A Landau-level droplet of eight bosons at L = 26 with Gaussian repulsion: bounds from smaller clusters

Eight bosons in the plane are restricted to one Landau level, with orbitals of angular momentum 0, 1, 2, … and total angular momentum L = 26, which leaves 1,297 states. A pair of relative angular momentum m (even) has the energy V_m = (3/4)^m, as for a Gaussian potential in the lowest level. Bound the least interaction energy E.

Bounds are rounded outwards (lower ones down, upper ones up), the certificate's constant down, and the first term of each S(x) up. Gaps come from the printed numbers.

The energy is Σ V_m n_m, where n_m ≥ 0 is the mean number of pairs with that m, so conditions on the n_m bound it from below. The m of the 28 pairs sum to 8/2 times the part of L that isn't in the centre of mass, so Σ m n_m ≤ 8·26/2 = 104, a mean m ≤ 26/7. The optimum, on the convex hull of V_m, is n₂ = 4 and n₄ = 24, with V₂ = 9/16 and V₄ = 81/256, so E ≥ 4·(9/16) + 24·(81/256) → 9.84.

The guiding-centre structure factor at wave number √x is a mean square. Averaged over directions, that says S(x) = 4 exp(x/2) + Σ n_m L_m(x) ≥ 0, with Laguerre's L_m. With the first term rounded up, that optimum has S(0.8) ≈ 5.97 + 4·(−0.2800) + 24·(−0.6043) ≈ −9.7. Imposing it at 19 points up to x = 5 gives 11.90, at n₀ ≈ 6.13, n₄ ≈ 13.60 and n₆ ≈ 8.27 (rounded afterwards). The rounded certificate is V_m ≥ 0.7442 − 0.072 m + 0.255 L_m(0.7) for m = 0, 2, …, 26, so E ≥ 28·0.7442 − 0.072·104 − 0.255·5.68 ≥ 11.90.

Clusters give another bound. Let e_k(M) be the least energy of k particles with angular momentum M. Any k of the eight have the same energy per pair as the whole, and a mean internal M ≤ 26(k − 1)/7, so the lower convex hull of e_k over all M ≤ 26 bounds that energy. Only M near the mean are listed, but the hull also takes in the others, bounded by diagonalization or by the hull for k − 1.
k = 3, mean M ≤ 52/7: for M = 3 to 12, e₃ ≥ 2.0156, 1.9028, 1.6823, 1.3439, 1.3439, 1.166, 0.9005, 0.9005, 0.8258, 0.6022. The hull rests on M = 6 and 9, so E ≥ (28/3)·[(11/21)·1.3439 + (10/21)·0.9005] ≥ 10.57.
k = 4, mean M ≤ 78/7: for M = 7 to 16, e₄ ≥ 3.4028, 3.0797, 2.9514, 2.7458, 2.5475, 2.2417, 2.2417, 2.0862, 1.8947, 1.6543. The hull rests on M = 8 and 12, so E ≥ (28/6)·[(3/14)·3.0797 + (11/14)·2.2417] ≥ 11.29.
k = 5, mean M ≤ 104/7: for M = 10 to 19, e₅ ≥ 5.4382, 5.2752, 4.9443, 4.6724, 4.4772, 4.1631, 4.0355, 3.8497, 3.6539, 3.5048. The hull rests on M = 13 and 15, so E ≥ (28/10)·[(1/14)·4.6724 + (13/14)·4.1631] ≥ 11.75.
k = 6, mean M ≤ 130/7: for M = 14 to 23, e₆ ≥ 7.8809, 7.4723, 7.1882, 6.9785, 6.5948, 6.4935, 6.1724, 5.9286, 5.7172, 5.5766. The hull rests on M = 18 and 21, so E ≥ (28/15)·[(17/21)·6.5948 + (4/21)·5.9286] ≥ 12.07.
k = 7, mean M ≤ 156/7: for M = 18 to 26, e₇ ≥ 10.5716, 10.2639, 10.0182, 9.5514, 9.3522, 9.125, 8.7683, 8.4867, 8.2728. The hull rests on M = 21 and 25, so E ≥ (28/21)·[(19/28)·9.5514 + (9/28)·8.4867] ≥ 12.27.

From above, the best single configuration, in the orbitals 1² 4⁶ (exponents are occupations), has n₀, n₂, …, n₁₄ ≈ 8.35, 4.34, 8.86, 2.34, 4.10, 0, 0, 0 and, from all its unrounded n_m, E ≤ 14.43. Diagonalization gives 4.69, 7.65, 7.97, 3.72, 2.87, 0.90, 0.16, 0.04 and E ≤ 12.52.
bound | largest matrix | E ≥ | gap/12.52 | time
pairs | 1 | 9.84 | 21% | –
pairs and S(x) | 1 | 11.90 | 5.0% | 6 ms
k = 3 | 19 | 10.57 | 16% | 10 ms
k = 4 | 64 | 11.29 | 9.8% | 20 ms
k = 5 | 291 | 11.75 | 6.2% | 70 ms
k = 6 | 709 | 12.07 | 3.6% | 0.4 s
k = 7 | 1009 | 12.27 | 2.0% | 0.8 s

For L = 23 to 28, the best of these methods, rerun at each L, put E in [13.31, 13.59], [12.92, 13.05], [12.58, 12.90], [12.27, 12.52], [11.97, 12.23], [11.67, 11.82]. So it falls strictly on reaching L = 24, 25, 26, 27 and 28, where the lowest state can't be a centre-of-mass excitation.